Local energies of the spin-(1, ½) Heisenberg asymmetric sawtooth chain with single-ion anisotropy

Each cell n ∈ ℤ has spins aₙ and bₙ of lengths 1 and ½ (ħ = 1), and

H = Σₙ [aₙ·bₙ + 0.5 bₙ·aₙ₊₁ + 0.25 aₙ·aₙ₊₁ + 2 (aᶻₙ)²].

Bound the ground-state energy per cell, e, by Barta's inequality with Jastrow functions.

Bounds are rounded outwards (lower ones down, upper ones up), but values after ≈ are rounded to the nearest. Gaps come from the printed bounds.

No pattern of turns by π about z, repeating every one or two cells, makes all off-diagonal elements negative. So replace each by minus its size, which gives an energy e′ ≤ e. The gaps below include e − e′. The ground state is then nonnegative, so for any ψ > 0, e′ is an average of the local energy Hψ/ψ per cell over configurations, and at least its minimum. For spins of length s and z component m, put ψ = φ Π √binomial(2s, s + m). A step from m to m ± 1 then contributes s ∓ m in place of a square root. A pattern lists the sites in the order a₁, b₁, a₂, … and repeats. In patterns, +, 0 and − are m = 1, 0 and −1.

For φ = 1 the local energy is 3 on +↑, 0 on +↓, −1 on 0↑, 1.5 on +↑+↓, −0.25 on +↓0↑ and −0.75 on +↓0↓, and a search of all patterns finds nothing lower than −1.

For φ = Πₙ u^((aᶻₙ)²), lowering aᶻₙ and raising bᶻₙ multiplies φ by u^(−2aᶻₙ + 1); lowering bᶻₙ and raising aᶻₙ₊₁, by u^(2aᶻₙ₊₁ + 1); lowering aᶻₙ and raising aᶻₙ₊₁, by u^(−2aᶻₙ + 2aᶻₙ₊₁ + 2) (with the values before the move).

pattern | local energy | at u = 6/7
+↑ | 3 | 3.0000
+↓ | 1.5 − 1.5u⁻¹ | −0.2500
0↑ | −0.75u − 0.25u² | −0.8265
+↑+↓ | 2.25 − 0.75u⁻¹ | 1.3750
+↓0↓ | 0.375 − 0.75u⁻¹ − 0.375u | −0.8214
+↓−↑ | 1.5 − 0.5u⁻² − u⁻¹ | −0.3472

Each piece of the local energy depends on at most three consecutive spins, so a configuration is a path through overlapping words, and the lowest is a cycle. The table shows a few, including the lowest from a search of them all, the pattern 0↑, so e ≥ −81/98 ≈ −0.8265.

For φ = Πₙ u^((aᶻₙ)²) v^(2 aᶻₙbᶻₙ) w^(aᶻₙaᶻₙ₊₁) t^(2 bᶻₙaᶻₙ₊₁), lowering aᶻₙ and raising bᶻₙ multiplies φ by u^(−2aᶻₙ + 1) v^(2aᶻₙ − 1) w^(−aᶻₙ₋₁ − aᶻₙ₊₁) t^(−2bᶻₙ₋₁ + 2aᶻₙ₊₁); lowering bᶻₙ and raising aᶻₙ₊₁, by u^(2aᶻₙ₊₁ + 1) v^(−2aᶻₙ + 2bᶻₙ₊₁) w^(aᶻₙ + aᶻₙ₊₂) t^(−2aᶻₙ₊₁ − 1); lowering aᶻₙ and raising aᶻₙ₊₁, by u^(−2aᶻₙ + 2aᶻₙ₊₁ + 2) v^(−2bᶻₙ + 2bᶻₙ₊₁) w^(−aᶻₙ₋₁ + aᶻₙ − aᶻₙ₊₁ + aᶻₙ₊₂ − 1) t^(−2bᶻₙ₋₁ + 2bᶻₙ).

pattern | local energy | at u = 7/13, v = 3/4, w = 9/11, t = 13/15
+↑ | 3 | 3.0000
+↓ | 1.5 − u⁻¹vw⁻²t³ − 0.5u⁻¹v³w⁻²t | −0.3616
0↑ | −0.5uv⁻¹t − 0.25(uvt⁻¹ + u²w⁻¹) | −0.5162
+↑+↓ | 2.25 − 0.75u⁻¹vw⁻²t | 0.8976
+↓0↓ | 0.625 − 0.75u⁻¹vt − 0.25(w + uv⁻¹w⁻²t³) − 0.125uv³w⁻²t⁻¹ | −0.7084
+↓−↑ | 1.5 − 0.5u⁻²v²w³t⁻² − u⁻¹vw²t⁻³ | −0.6397
0↑0↓ | −0.75uv⁻¹t⁻¹ − 0.125(u²v⁻²w⁻¹t² + u²v²w⁻¹t⁻²) | −0.71362
+↑−↓−↑ | 13/6 − (1/6)(u⁻²v⁻²w + u⁻²wt⁻² + u⁻¹v⁻³t) − (1/3)u⁻¹vt⁻³ | −0.6447
+↓+↓−↑−↑ | 1.5 − 0.25(u⁻²v²w⁻¹ + u⁻¹v³t) − 0.5(u⁻¹vt⁻¹ + u⁻¹vt) | −0.6697
+↓0↑−↑0↓ | 0.625 − 0.75u⁻¹vt − 0.125(w⁻¹t² + v²w⁻¹ + uvt⁻¹) − 0.25uv⁻¹t | −0.6949

With words of seven spins, the search finds no cycle below the pattern 0↑0↓, so e ≥ −0.7137.

A matrix-product state of bond dimension 32 gives e ≤ −0.3926. Each row below optimizes one factor for every product of z components of its type and of even degree. Distances count places in the order above. The factors printed above were simplified, so a row of the same type can do better. A gap is the distance to −0.3926 as a fraction of that bound's depth below the infinite-temperature energy of 4/3.

products | factors | e ≥ | gap | some lowest patterns | time
one site | 1 | −0.824 | 25% | 0↓, +↓0↓ | 0.01 s
pairs, distance ≤ 1 | 3 | −0.746 | 20% | +↑−↓, +↓0↓, +↓−↑ | 0.01 s
pairs, distance ≤ 2 | 5 | −0.708 | 18% | +↓0↓, +↓−↑, 0↑0↓ | 0.02 s
pairs, distance ≤ 3 | 7 | −0.690 | 17% | 0↑0↓, +↑−↓−↑, +↑+↑−↓−↓ | 0.06 s
pairs, distance ≤ 4 | 9 | −0.679 | 17% | 0↑0↓, +↑+↑−↓−↓, +↓0↑0↓0↓ | 0.6 s
degree ≤ 4, distance ≤ 2 | 9 | −0.701 | 18% | +↑−↓, +↓−↑, 0↑0↓ | 0.08 s
degree ≤ 4, distance ≤ 3 | 19 | −0.666 | 16% | 0↑0↓, 0↑0↑0↓0↓, +↑−↓0↑+↓−↑0↓ | 0.4 s

So local energies and that state give −0.666 ≤ e ≤ −0.3926. The lower bound comes from the optimized factors of the row “degree ≤ 4, distance ≤ 3”, by a separate certificate that is not printed. For comparison, locally translation-invariant density matrices on seven spins give e ≥ −0.4013 (2 s), a gap of 0.0087, which is 31 times narrower than the 0.2734 of local energies. Altogether, with those density matrices, −0.4013 ≤ e ≤ −0.3926.